Mean-field theory and entanglement in the XY model on a tetrahedron

Each site has a spin ½ with Pauli matrices X, Y, Z, and a string is a product of these. Is the lowest energy of a product of single-site states also a lower bound on the lowest eigenvalue E₀?
  H = −2X₁X₂ − 3X₁X₃ − 3X₁X₄ − 3X₂X₃ − 3X₂X₄ − 2X₃X₄ − 4Y₁Y₂ − 4Y₁Y₃ − 4Y₁Y₄ − 4Y₂Y₃ − 4Y₂Y₄ − 4Y₃Y₄

Bounds are rounded outwards (lower ones down, upper ones up). Percentages come from the rounded numbers as printed.

Such a product, with Bloch vectors (xᵢ, yᵢ, zᵢ), has the energy E = −2x₁x₂ − 3x₁x₃ − 3x₁x₄ − 3x₂x₃ − 3x₂x₄ − 2x₃x₄ − 4y₁y₂ − 4y₁y₃ − 4y₁y₄ − 4y₂y₃ − 4y₂y₄ − 4y₃y₄. Each vector has length at most 1, so with one Lagrange multiplier for each site,
  L = 12(x₁² + y₁²) + 12(x₂² + y₂²) + 12(x₃² + y₃²) + 12(x₄² + y₄²) ≤ 48,
and completing the squares gives
  2E + L = (4/3)(3y₁ − y₂ − y₃ − y₄)² + (8/3)(2y₂ − y₃ − y₄)² + 8(y₃ − y₄)² + (1/12)(12x₁ − 2x₂ − 3x₃ − 3x₄)² + (7/60)(10x₂ − 3x₃ − 3x₄)² + (1/255)(51x₃ − 19x₄)² + (448/51)x₄².
So every product of single-site states, and every mixture of them, has E ≥ −24.

Now allow entanglement, and start from the uniform mixture with Y₁Y₂ = Y₂Y₄ = Y₃Y₄ = 1. With c = cos θ and s = sin θ, U = exp(iθG/2) has U†PU = cP + i·sPG if P anticommutes with G. Apply U in turn for
  G = X₁Z₃Y₄, c₁ = 40/41, s₁ = 9/41
  G = Z₂X₃Y₄, c₂ = 40/41, s₂ = 9/41
  G = X₁Y₂Z₄, c₃ = 40/41, s₃ = 9/41
Only products of the fixed strings have nonzero means in the starting state, so ⟨X₁X₂⟩ = s₁s₂c₃ = 3240/68921, ⟨X₁X₃⟩ = s₁ = 9/41, ⟨X₁X₄⟩ = c₂s₃ = 360/1681, ⟨X₂X₃⟩ = s₂c₃ = 360/1681, ⟨X₂X₄⟩ = 0, ⟨X₃X₄⟩ = s₁c₂s₃ = 3240/68921, ⟨Y₁Y₂⟩ = ⟨Y₃Y₄⟩ = c₁c₂c₃ = 64000/68921, ⟨Y₁Y₃⟩ = ⟨Y₂Y₄⟩ = c₂c₃ = 1600/1681, ⟨Y₁Y₄⟩ = ⟨Y₂Y₃⟩ = c₁ = 40/41. This gives ⟨H⟩ = −2·(3240/68921) − 3·(9/41) − 3·(360/1681) − 3·(360/1681) − 2·(3240/68921) − 4·(64000/68921) − 4·(1600/1681) − 4·(40/41) − 4·(40/41) − 4·(1600/1681) − 4·(64000/68921) ≤ −24.9797. That is 4.1% deeper than the bound on products. So mean-field theory gives no lower bound, and every ground state is entangled.

On any set of mutually anticommuting strings P, Σ⟨P⟩² ≤ 1, because the operator Σ⟨P⟩P has the mean Σ⟨P⟩² and squares to that same number. These inequalities can be added with weights. The weighted sets
  4 × {X₁X₃, Y₁Y₂}
  4 × {X₂X₃, Y₁Y₃}
  3 × {X₁X₂, Y₂Y₃}
  1 × {X₁X₃, Y₂Y₃}
  4 × {X₂X₄, Y₁Y₄}
  1 × {X₁X₄, Y₂Y₄}
  3 × {X₃X₄, Y₂Y₄}
  4 × {X₁X₄, Y₃Y₄}
add up to 3⟨X₁X₂⟩² + 5⟨X₁X₃⟩² + 5⟨X₁X₄⟩² + 4⟨X₂X₃⟩² + 4⟨X₂X₄⟩² + 3⟨X₃X₄⟩² + 4⟨Y₁Y₂⟩² + 4⟨Y₁Y₃⟩² + 4⟨Y₁Y₄⟩² + 4⟨Y₂Y₃⟩² + 4⟨Y₂Y₄⟩² + 4⟨Y₃Y₄⟩² ≤ 24. By Cauchy–Schwarz, with each squared coupling divided by its coefficient in that sum,
  ⟨H⟩² ≤ 24·(4/3 + 9/5 + 9/5 + 9/4 + 9/4 + 4/3 + 16/4 + 16/4 + 16/4 + 16/4 + 16/4 + 16/4) = 4172/5,
so all states have ⟨H⟩ ≥ −28.8860.

Hence −28.8860 ≤ E₀ ≤ −24.9797, a gap of 16% of the trial energy's depth below the spectrum's mean (at 0). Numerically (uncertified) E₀ ≈ −27.4783, so the upper bound has 64% of the slack.